Completing the square for a Mie (4, 3) potential in five dimensions

(a) A particle in five dimensions has H = −∇² + V with V = 100/r⁴ − 400/(3r³) (ħ²/2m = 1). E₀ is its lowest energy. Bound E₀ from below by factorizing H, and from above by a trial state.
(b) E₀ is its lowest energy with angular momentum ℓ = 2. The rest is as in (a).
(c) E₀ is its lowest energy with angular momentum ℓ = 3. The rest is as in (a).

Bounds are rounded outwards (lower ones down, upper ones up). Gaps, and the percentages by which bounds miss, come from the rounded numbers as printed.

(a) The ground state has no node, so work among radial states. Here ∇²ψ = ψ″ + 4ψ′/r, with weight r⁴.

For real W(r), integrating ‖ψ′ + Wψ‖² by parts gives H = A†A + U, with A = d/dr + W and U = V + div W − W², where div W = W′ + 4W/r (it is enough to treat ψ that vanish near r = 0). As A†A ≥ 0, E₀ ≥ inf U, and a number lies under U if the difference can be written with no negative term.

With W = a, U = −a² + 4a/r − 400/(3r³) + 100/r⁴, and inf U is largest near a = 1.96. For W = 2,
  div W = 8/r and W² = 4
  U = −4 + 8/r − 400/(3r³) + 100/r⁴
  r⁴(U + 59/2) = 51r⁴/2 + 8r³ − 400r/3 + 100 = (r − 1)²(51r²/2 + 59r + 71/6) + (242/3)(r − 23/22)² ≥ 0
so E₀ ≥ −59/2 = −29.5.

With W = b/r + a/r², U = (3b − b²)/r² + (−2ab + 2a − 400/3)/r³ + (100 − a²)/r⁴, and inf U is largest near a = −10.0 and b = 10.6. For W = 11/r − 10/r²,
  div W = 33/r² − 20/r³ and W² = 121/r² − 220/r³ + 100/r⁴
  U = 200/(3r³) − 88/r²
  r³(U + 137/6) = 137r³/6 − 88r + 200/3 = (r − 6/5)²(137r/6 + 13/20) + (1083/20)(r − 314/285)² ≥ 0
so E₀ ≥ −137/6 > −22.84.

Upper bound. The mean energy of any trial state is at least E₀. Take ψ = φ = r¹² e^(−12r), so that ψ′/φ = 12/r − 12. Averaging over the normalized φ², ⟨rⁿ⁺¹⟩/⟨rⁿ⟩ = (n + 29)/24, so ⟨1/r⁴⟩ = 1536/2275, ⟨1/r³⟩ = 64/91, ⟨1/r²⟩ = 16/21 and ⟨1/r⟩ = 6/7. Then
  kinetic = ⟨144 − 288/r + 144/r²⟩ = 144 − 1728/7 + 768/7 = 48/7
  potential = ⟨−400/(3r³) + 100/r⁴⟩ = −25600/273 + 6144/91 = −1024/39
and E₀ ≤ 48/7 − 1024/39 = −5296/273 < −19.39.

So −22.84 ≤ E₀ ≤ −19.39, a gap of 25% of the zero-point energy (13.7). Numerically (uncertified) E₀ ≈ −19.592. On the same scale the lower bounds −29.50 and −22.84 miss it by 72% and 24%, and the upper by 1.5%. In the numerical state, and for the last W, ⟨A†A⟩ makes up 15% of E₀ + 137/6 and ⟨U + 137/6⟩ the other 85%.

(b) Writing ψ = r²Yf(r), with Y a spherical harmonic, makes f a radial function in 9 dimensions, with ∇²f = f″ + 8f′/r and weight r⁸.

For real W(r), integrating ‖f′ + Wf‖² by parts gives H = A†A + U, with A = d/dr + W and U = V + div W − W², where div W = W′ + 8W/r (it is enough to treat f that vanish near r = 0).

With W = a, U = −a² + 8a/r − 400/(3r³) + 100/r⁴, and inf U is largest near a = 3.65. For W = 3,
  div W = 24/r and W² = 9
  U = −9 + 24/r − 400/(3r³) + 100/r⁴
  r⁴(U + 20) = 11r⁴ + 24r³ − 400r/3 + 100 = r(r − 1)²(11r + 46) + 81(r − 269/243)² + 539/729 ≥ 0
so E₀ ≥ −20.

With W = b/r + a/r², U = (7b − b²)/r² + (−2ab + 6a − 400/3)/r³ + (100 − a²)/r⁴, and inf U is largest near a = −10.0 and b = 12.0. For W = 12/r − 10/r²,
  div W = 84/r² − 60/r³ and W² = 144/r² − 240/r³ + 100/r⁴
  U = 140/(3r³) − 60/r²
  r³(U + 720/49) = 720r³/49 − 60r + 140/3 = (r − 7/6)²(720r/49 + 240/7) ≥ 0
so E₀ ≥ −720/49 > −14.70.

Upper bound. Take f = φ = r⁹ e^(−10r), so that f′/φ = 9/r − 10. Averaging over the normalized φ², ⟨rⁿ⁺¹⟩/⟨rⁿ⟩ = (n + 27)/20, so ⟨1/r⁴⟩ = 400/897, ⟨1/r³⟩ = 20/39, ⟨1/r²⟩ = 8/13 and ⟨1/r⟩ = 10/13. Then
  kinetic = ⟨100 − 180/r + 81/r²⟩ = 100 − 1800/13 + 648/13 = 148/13
  potential = ⟨−400/(3r³) + 100/r⁴⟩ = −8000/117 + 40000/897 = −64000/2691
and E₀ ≤ 148/13 − 64000/2691 = −33364/2691 < −12.39.

So −14.70 ≤ E₀ ≤ −12.39, a gap of 18% of the binding energy. Numerically (uncertified) E₀ ≈ −12.623. On the same scale the lower bounds −20.00 and −14.70 miss it by 58% and 16%, and the upper by 1.8%. In the numerical state, and for the last W, ⟨A†A⟩ makes up 13% of E₀ + 720/49 and ⟨U + 720/49⟩ the other 87%.

(c) Writing ψ = r³Yf(r), with Y a spherical harmonic, makes f a radial function in 11 dimensions, with ∇²f = f″ + 10f′/r and weight r¹⁰.

For real W(r), integrating ‖f′ + Wf‖² by parts gives H = A†A + U, with A = d/dr + W and U = V + div W − W², where div W = W′ + 10W/r (it is enough to treat f that vanish near r = 0).

With W = a, U = −a² + 10a/r − 400/(3r³) + 100/r⁴, and inf U is largest near a = 3.51. For W = 7/2,
  div W = 35/r and W² = 49/4
  U = −49/4 + 35/r − 400/(3r³) + 100/r⁴
  r⁴(U + 13) = 3r⁴/4 + 35r³ − 400r/3 + 100 = (r − 1)²(3r²/4 + 73r/2 + 2039/348) + (5776/87)(r − 181/152)² ≥ 0
so E₀ ≥ −13.

With W = b/r + a/r², U = (9b − b²)/r² + (−2ab + 8a − 400/3)/r³ + (100 − a²)/r⁴, and inf U is largest near a = −10.0 and b = 12.5. For W = 25/(2r) − 10/r²,
  div W = 225/(2r²) − 80/r³ and W² = 625/(4r²) − 250/r³ + 100/r⁴
  U = 110/(3r³) − 175/(4r²)
  r³(U + 28/3) = 28r³/3 − 175r/4 + 110/3 = (r − 5/4)²(28r/3 + 70/3) + 5/24 ≥ 0
so E₀ ≥ −28/3 > −9.34.

Upper bound. Take f = φ = r^(11/2) e^(−15r/2), so that f′/φ = 11/(2r) − 15/2. Averaging over the normalized φ², ⟨rⁿ⁺¹⟩/⟨rⁿ⟩ = (n + 22)/15, so ⟨1/r⁴⟩ = 375/1064, ⟨1/r³⟩ = 225/532, ⟨1/r²⟩ = 15/28 and ⟨1/r⟩ = 5/7. Then
  kinetic = ⟨225/4 − 165/(2r) + 121/(4r²)⟩ = 225/4 − 825/14 + 1815/112 = 1515/112
  potential = ⟨−400/(3r³) + 100/r⁴⟩ = −7500/133 + 9375/266 = −5625/266
and E₀ ≤ 1515/112 − 5625/266 = −16215/2128 < −7.61.

So −9.34 ≤ E₀ ≤ −7.61, a gap of 22% of the binding energy. Numerically (uncertified) E₀ ≈ −7.809. On the same scale the lower bounds −13.00 and −9.34 miss it by 66% and 20%, and the upper by 2.5%. In the numerical state, and for the last W, ⟨A†A⟩ makes up 11% of E₀ + 28/3 and ⟨U + 28/3⟩ the other 89%.